A Delsarte–Yudin test of the axes through an eigenspace embedding of the triangular graph T(15) as a ground state of 1/(r² + 1)² on ℝP⁸⁹

N = 105 undirected axes in ℝ⁹⁰ act as classical particles. Two at an angle θ have the distance r = sin θ. The energy E sums 1/(r² + 1)² over all 5460 pairs, and E₀ is its minimum. The candidate is the axes through the vertices of the triangular graph T(15), which is distance-regular with intersection array {26, 12; 1, 4}, projected on the eigenspace −2 of its adjacency matrix and normalized.

Bounds are rounded outwards (lower ones down, upper ones up). Unlike other decimals, differences from a bound (also as percentages) use its printed value.

A vertex has 26, 78 others at graph distances 1, 2. The eigenvalue equation for the inner products t_i at distance i reads 26t₁ = −2, 1 + 13t₁ + 12t₂ = −2t₁, so they are −1/13, 1/78. Their squares sum to 7/6 over all vertices, which confirms the dimension 105/(7/6) = 90. For axes these inner products are squared.

With t = cos²θ, a pair has f(t) = 1/(2 − t)². The zonal polynomials of ℝP⁸⁹ are P₁ = (90t − 1)/89, P₂ = (8648t² − 552t + 3)/8099, P₃ = (294784t³ − 45120t² + 1410t − 5)/251069, … Decimals are calculated from unrounded values, and then rounded.
t | partners n | f | P₁ | P₂ | P₃
1/6084 | 78 | 0.2500410965 | −333/30082 | 0.00035924 | −1.8997×10⁻⁵
1/169 | 26 | 28561/113569 | −79/15041 | 149/33045077 | 7.2669×10⁻⁶
So E/N = ½ Σ n f = 13.02091921. The candidate's structure factors S_k = 1 + Σ n P_k are S₁ = 0, S₂ = 1.0281, S₃ = 0.99871, so it's a 1-design. Any configuration's S_k are sums of squares, and for h = Σ c_k P_k,
2E/N = 105c₀ − h(1) + Σ n (f − h) + Σ_(k≥1) c_k S_k.
A bound needs h ≤ f and c₁, c₂, … ≥ 0.

Interpolating f at its own 1/6084, 1/6084, 1/169, 1/169 gives Newton coefficients 0.2500410965, 0.2500616472, 0.1882836403, 0.1259553719, and h = 0.2528481389 + 0.2596782592 P₁ + 0.1936490944 P₂ + 0.1072768171 P₃. It proves E₀/N ≥ 12.8678, and misses the candidate by (c₂S₂ + c₃S₃)/2 ≈ 0.153.

With S₁ = 0 the 104 partners have the mean t = 1/624, so Jensen's inequality suggests a tangent nearby. At t = 1/500, f = 250000/998001 and f′ = 0.2507515025, so the tangent is h = 0.2527853758 + 0.2479653747 P₁. The slack f − h = (250000/997002999)(t − 1/500)²(2999 − 1000t)/(2 − t)² is nonnegative on [0, 1). Hence E₀/N ≥ (105c₀ − h(1))/2 ≈ (105 × 0.2527853758 − 0.5007507505)/2, and
13.0208568 ≤ E₀/N ≤ 13.0209193.

These bounds differ by 6.25×10⁻⁵, which is 0.049% of the 0.127 saved over random positions. Of the slack, 39.6% comes from t = 1/6084 and 60.4% from t = 1/169.